Proving the ground-state spin of a seven-site cluster with 12 bonds as the repulsion varies

The seven sites have one orbital each, and the 12 bonds are 1–2–…–7, 1–7, 2–7, 3–6, 4–6, 4–7 and 5–7. The Hamiltonian is H = −t Σ hᵢⱼ + U Σ nᵢ↑nᵢ↓, where hᵢⱼ = Σσ (c†ᵢσ cⱼσ + h.c.) hops along a bond. Here t = 1, so energies are in units of t.

E(S) is the finite model's lowest energy with nine electrons and total spin S. Which spin is lowest at each point of 1 ≤ U ≤ 4?

Lower bounds are rounded down, intervals where the spin is proved are rounded inwards, and those that contain a crossing outwards. Percentages come from the printed intervals.

The one-electron levels are −3.644, −1.340, −0.555, 1 (twice), 1.348 and 2.191, so nine free electrons leave an open shell, with three in the two orbitals at 1. Values on a grid prove nothing in between, but each E is a minimum of functions linear in U, and so is concave. It therefore lies above the chord through any two lower bounds, between their points, and below the straight line ⟨H(U)⟩ of any one trial state, whose slope is that state's number of doubly occupied sites. The lower bounds below come from verified Cholesky factorizations (the numbers of multiplets are 490 for S = 1/2 and 224 for S = 3/2; 0.7 s in all), and the lines from the lowest state at each point, rounded upwards.

U | E(1/2) ≥ | line above E(1/2) | E(3/2) ≥ | line above E(3/2) | other spins ≥
1 | −5.3708 | −7.9495 + 2.5788U | −5.2564 | −7.677 + 2.4208U | −2.9842
2 | −2.8953 | −7.6671 + 2.386U | −2.8851 | −7.5339 + 2.3245U | −0.9842
2.2 | −2.4211 | −7.6063 + 2.357U | −2.4220 | −7.4978 + 2.3073U | −0.5842
2.5 | −1.7199 | −7.5166 + 2.3188U | −1.7335 | −7.4408 + 2.283U | 0.0158
3 | −0.5740 | −7.3749 + 2.267U | −0.6013 | −7.3406 + 2.2465U | 1.0158
4 | 1.6539 | −7.1236 + 2.1944U | 1.6143 | −7.1364 + 2.1877U | 3.0158

The lines above E(3/2) from U = 3 and 4 meet at U ≈ 3.47279, at a height of 0.4610. The nearest rival chord, under E(1/2), is at 0.4793 there and clears both ends too, so S = 3/2 on that whole interval. Between U = 2 and 2.2, the chord under E(3/2) minus the line −7.6671 + 2.386U above E(1/2) goes from 0.0100 to −0.0041, which gives S = 1/2 from 2 up to 2.141. Between U = 2.5 and 2.2, the chord under E(1/2) minus the line −7.4408 + 2.283U above E(3/2) goes from 0.0134 to −0.0029, which gives S = 3/2 from 2.5 down to 2.254. The points were chosen one at a time, each near the middle of a long stretch that was still open. Using every interval's chords and the lines from its two ends, they decide this much:

point added | proved | share of the range left open
1 and 4 | S = 1/2 on (1, 1.39); S = 3/2 on (3.75, 4) | 79%
2 | S = 1/2 on (1, 2.07); S = 3/2 on (3.55, 4) | 49%
3 | S = 1/2 on (1, 2.09); S = 3/2 on (2.64, 4) | 18%
2.5 | S = 1/2 on (1, 2.12); S = 3/2 on (2.31, 4) | 6.3%
2.2 | S = 1/2 on (1, 2.173); S = 3/2 on (2.19, 4) | 0.57%

The doublet and the quartet cross somewhere in 2.173 ≤ U ≤ 2.190. At U = 2.2 their lines' slopes are 2.357 and 2.3073, so raising U favours the quartet.